Ising model on the stuffed honeycomb lattice, with J₁, J₁′, J₂, W and h

The infinite stuffed honeycomb lattice consists of the integer points (x, y), of type A where x − y is divisible by 3 and B elsewhere, with metric R² = x² + xy + y². Each site has a spin σ = ±1, and H = Σ J σᵢσⱼ + Σ W σᵢσⱼσₖ − Σ h σᵢ, counting each pair once, with couplings labelled by symmetry class. W acts on every image of the triangle (−1,0), (0,0), (0,1) (2 per site).

class | R² | example | pairs per site
1 | 1 | (0,0) to (1,0), A–B | 2
1′ | 1 | (1,0) to (0,1), B–B | 1
2 | 3 | (2,0) to (0,1), B–B | 2

Bound the ground-state energy per site, E₀, for (J₁, J₁′, J₂, W, h) = (8, 7, 2, 2, 43), (10, 7, 6, 3, 10) and (12, 12, 8, −5, 52).

With spatial averages M = ⟨σ⟩, C = ⟨σᵢσⱼ⟩ and T = ⟨σᵢσⱼσₖ⟩, the energy per site is E = 2J₁C₁ + J₁′C₁′ + 2J₂C₂ + 2WT − (1/3)hM_A − (2/3)hM_B. An inequality that holds in every state of a small cluster can be averaged over all the cluster's symmetry images. That makes it a linear constraint on these moments in any configuration, periodic or not. Below, a, b, c, … are the values on a cluster's sites, in order, and brackets give the classes of their pairs. Each step adds a constraint that the last optimum violates, and minimizes E again. The steps were picked from a wider search, with the final certificate known.

For (8, 7, 2, 2, 43), E = −(43/3)M_A − (86/3)M_B + 16C₁ + 7C₁′ + 4C₂ + 4T. Term by term, E ≥ −74 at the moments (M_A, M_B, C₁, C₁′, C₂, T) = (1, 1, −1, −1, −1, −1).
On the pair a (0,0), b (1,0) [types AB; in class 1], L₁ = ⟨(1−a)(1−b)⟩ = 1 − M_A − M_B + C₁ ≥ 0. It was −2 at the last optimum; now linear programming gives E ≥ −136/3 at (−1, 1, −1, −1, −1, −1).
On (1,0), (0,1) [types BB; in class 1′], L₂ = ⟨(1−a)(1−b)⟩ = 1 − 2M_B + C₁′ ≥ 0. It was −2; now E ≥ −94/3 at (−1, 1, −1, 1, −1, −1).
On (2,0), (0,1) [types BB; in class 2], L₃ = ⟨(1−a)(1−b)⟩ = 1 − 2M_B + C₂ ≥ 0. It was −2; now E ≥ −31 at (0, 0, −1, −1, −1, −1).
On the equilateral triangle a (2,0), b (0,1), c (1,2) [types BBB; all pairs in class 2], ⟨(a+b+c)²⟩ = 3 + 6C₂ ≥ 1, as the sum is odd, so L₄ = 1 + 3C₂ ≥ 0. It was −2; now E ≥ −256/9 at (−1/3, 1/3, −1, −1/3, −1/3, −1).
On (0,0), (1,0), (0,1) [types ABB; ab, ac in class 1; bc in 1′], (a+b+c)² ≥ 1 gives L₅ = 1 + 2C₁ + C₁′ ≥ 0. It was −4/3; now E ≥ −82/3 at (1/3, 1/3, −1/3, −1/3, −1/3, −1).
On the rhombus a (0,0), b (1,0), c (−1,1), d (0,1) [types ABBB; ab, ac, ad in 1; bd, cd in 1′; bc in 2], ⟨(a+b+c+d−1)²⟩ = 5 − 2M_A − 6M_B + 6C₁ + 4C₁′ + 2C₂ ≥ 1, so L₆ = 2 − M_A − 3M_B + 3C₁ + 2C₁′ + C₂ ≥ 0. It was −4/3; now E ≥ −236/9 at (1, 1/3, 1/3, −1/3, −1/3, −1).
On (−1,0), (0,0), (0,1) [types BAB; ac in class 2; abc in T], ⟨(1−a)(1−b)(1+c) + (1+a)(1−b)(1−c)⟩ = 2 − 2M_A − 2C₂ + 2T, so L₇ = 1 − M_A − C₂ + T ≥ 0. It was −2/3; now E ≥ −212/9 at (1, 1/3, 1/3, −1/3, −1/3, −1/3).
On the centred triangle a (1,−1), b (1,0), c (2,0), d (0,1) [types BBBB; ab, bc, bd in 1′; ac, ad, cd in 2], ⟨(a+b+c+d−1)²⟩ = 5 − 8M_B + 6C₁′ + 6C₂ ≥ 1, so L₈ = 2 − 4M_B + 3C₁′ + 3C₂ ≥ 0. It was −4/3; now E ≥ −47/2 at (1/2, 1/2, 0, 0, 0, −1/2).
The certificate is E + 47/2 = (15/2)L₁ + (29/24)L₂ + (121/24)L₃ + (17/6)L₆ + 4L₇ + (1/24)L₈, in which no term is negative. From above, a search of periodic cells suggests σ = −1 only at (0,0), (2,0), (0,2), with periods (2,2), (−2,4) (12-site 2×2 cell). Per cell 12 of 24, 6 of 12 and 12 of 24 pairs are antiparallel, which matches the optimum, so E₀ = −47/2.
Relative to the ordering energy (a uniformly random configuration’s energy minus this one’s), 47/2, the gap went 215%, 93%, 33%, 32%, 21%, 16%, 12%, 0.24%, 0, and dropping one constraint reopens it to 42% (L₁), 6.9% (L₂), 17% (L₃), 12% (L₆), 8.5% (L₇) or 0.24% (L₈). For general couplings the multipliers are (h − 2J₁ − 6W)/2 on L₁, (6J₁′ + 5h − 12J₁ − 36J₂ − 30W)/24 on L₂, (12J₁ − 18J₁′ + 12J₂ + 42W + h)/24 on L₃, (6J₁ + 6W − h)/6 on L₆, 2W on L₇ and (6J₁′ + 12J₂ + h − 12J₁ − 6W)/24 on L₈. Varying h alone, the proof holds for 42 ≤ h ≤ 60. Below 42 the structure is beaten by σ = −1 on type A and σ = +1 on type B, with moments (−1, 1, −1, 1, 1, −1). Above 60 it is beaten by σ = −1 only at (0,1), (2,1), with periods (2,2), (−2,4) (12-site 2×2 cell), with moments (1, 1/2, 1/2, 0, 0, 0).

For (10, 7, 6, 3, 10), E = −(10/3)M_A − (20/3)M_B + 20C₁ + 7C₁′ + 12C₂ + 6T. With L₁ to L₈, E ≥ −217/9 at (−1/3, 1/3, −1, 1, −1/3, −1).
On (−1,0), (0,0), (0,1) [types BAB; ab, bc in 1; ac in 2], (a+b+c)² ≥ 1 gives L₉ = 1 + 2C₁ + C₂ ≥ 0. It was −4/3; now E ≥ −523/27 at (1/3, −1/9, −1/3, −1/3, −1/3, −1).
On the centred triangle a (1,−1), b (−1,0), c (0,0), d (0,1) [types BBAB; ab, ad, bd in class 2; abc, acd, bcd in T], ⟨(1−a)(1−b)(1+c)(1−d) + (1+a)(1+b)(1+c)(1+d)⟩ = 2 + 2M_A + 6C₂ + 6T, so L₁₀ = 1 + M_A + 3C₂ + 3T ≥ 0. It was −8/3; now E ≥ −145/9 at (1, −1/3, −1/3, −1/3, −1/3, −1/3).
On the centred hexagon a (1,−1), b (2,−1), c (0,0), d (1,0), e (2,0), f (0,1), g (1,1) [types BAABBBA], add these lines, whose means follow the arrows:
  −(b + c + g) → −3M_A
  −4d → −4M_B
  2(bd + cd + dg) + ab + ac + be + cf + eg + fg → 12C₁
  2(ad + de + df) → 6C₁′
  ae + af + ef → 3C₂
  abe + acf + efg → 3T
Over 2⁷ states the least sum is −7, so L₁₁ = 7 − 3M_A − 4M_B + 12C₁ + 6C₁′ + 3C₂ + 3T ≥ 0. It was −8/3; now E ≥ −367/27 at (5/9, 1/9, −1/3, 1/9, −1/3, −5/27).
On (−1,0), (0,0), (0,1) [types BAB; ab, bc in 1; ac in 2; abc in T], L₁₂ = ⟨(1−a)(1−b)(1−c)⟩ = 1 − M_A − 2M_B + 2C₁ + C₂ − T ≥ 0. It was −16/27; now E ≥ −13 at (1, −1/3, −1/3, 1/9, −1/3, −1/3).
The certificate is E + 13 = (2/3)L₄ + 2L₉ + (7/6)L₁₀ + (7/6)L₁₁ + L₁₂. Take σ = −1 only where x + y ≡ 0 mod 2 (6-site cell). Per cell 8 of 12, 4 of 6 and 8 of 12 pairs are antiparallel, and the moments are (0, 0, −1/3, −1/3, −1/3, 0), so E₀ = −13.
Relative to the ordering energy, 13, the gap went 85%, 49%, 24%, 4.6%, 0, and dropping one constraint reopens it to 8.2% (L₄), 21% (L₉), 25% (L₁₀), 24% (L₁₁) or 4.6% (L₁₂). The simpler choice of σ = −1 on type A and σ = +1 on type B has moments (−1, 1, −1, 1, 1, −1), so the certificate's nonzero term is L₄ = 4, and it lies (2/3)·4 = 8/3 above the lower bound.

For (12, 12, 8, −5, 52), E = −(52/3)M_A − (104/3)M_B + 24C₁ + 12C₁′ + 16C₂ − 10T. With L₁ to L₁₂, E ≥ −238/9 at (1, 0, 2/9, −1, 1/3, 7/9).
On (1,0), (2,0), (0,1) [types BBB; ab, ac in 1′; bc in 2], (a+b+c)² ≥ 1 gives L₁₃ = 1 + 2C₁′ + C₂ ≥ 0. It was −2/3; now E ≥ −382/15 at (1, 1/5, 1/5, −3/5, 1/5, 1/5).
On a (2,−2), b (3,−2), c (0,−1), d (1,−1), e (3,−1), f (−1,0), g (1,0), k (2,0), l (−1,1), m (0,1), o (2,1), p (0,2), r (1,2) [types BBBBBBBBBBBBB], add:
  −2(a + b + c + d + e + f + k + l + m + o + p + r) − 4g → −28M_B
  3(ad + cd + ek + ko + lm + mp) + 2(ab + be + cf + dg + fl + gk + gm + or + pr) → 36C₁′
  2(ac + eo + lp) + ag + bd + bk + cg + df + eg + fm + gl + go + gp + kr + mr → 18C₂
Over 2¹³ states the least sum is −22, so L₁₄ = 11 − 14M_B + 18C₁′ + 9C₂ ≥ 0. It was −4/5; now E ≥ −25 at (1, 1/4, 1/4, −1/2, 1/6, 1/6).
The certificate is E + 25 = (3/4)L₂ + 2L₇ + (1/4)L₈ + 12L₁₂ + (7/12)L₁₄ + (10/3)(1 − M_A). Take σ = −1 only where 2x − 5y ≡ 1, 2, 5, 13, 16, 17 mod 24 (24-site cell). Per cell 18 of 48, 18 of 24 and 20 of 48 pairs are antiparallel, which matches the optimum, so E₀ = −25.
Relative to the ordering energy, 25, the gap went 5.8%, 1.9%, 0, and dropping one constraint reopens it to 4.0% (L₂), 0.80% (L₈), 51% (L₁₂) or 1.9% (L₁₄). Dropping just L₇ costs nothing. As C₁ = 1/4 − (9/16)L₂ + (1/2)L₇ − (3/16)L₈ + (1/2)L₁₂ + (1/16)L₁₄ − (1 − M_A), any configuration within ε of E₀ has 1/4 − (3/4)ε ≤ C₁ ≤ 1/4 + (1/4)ε.

The searches whose results were kept took 2 s.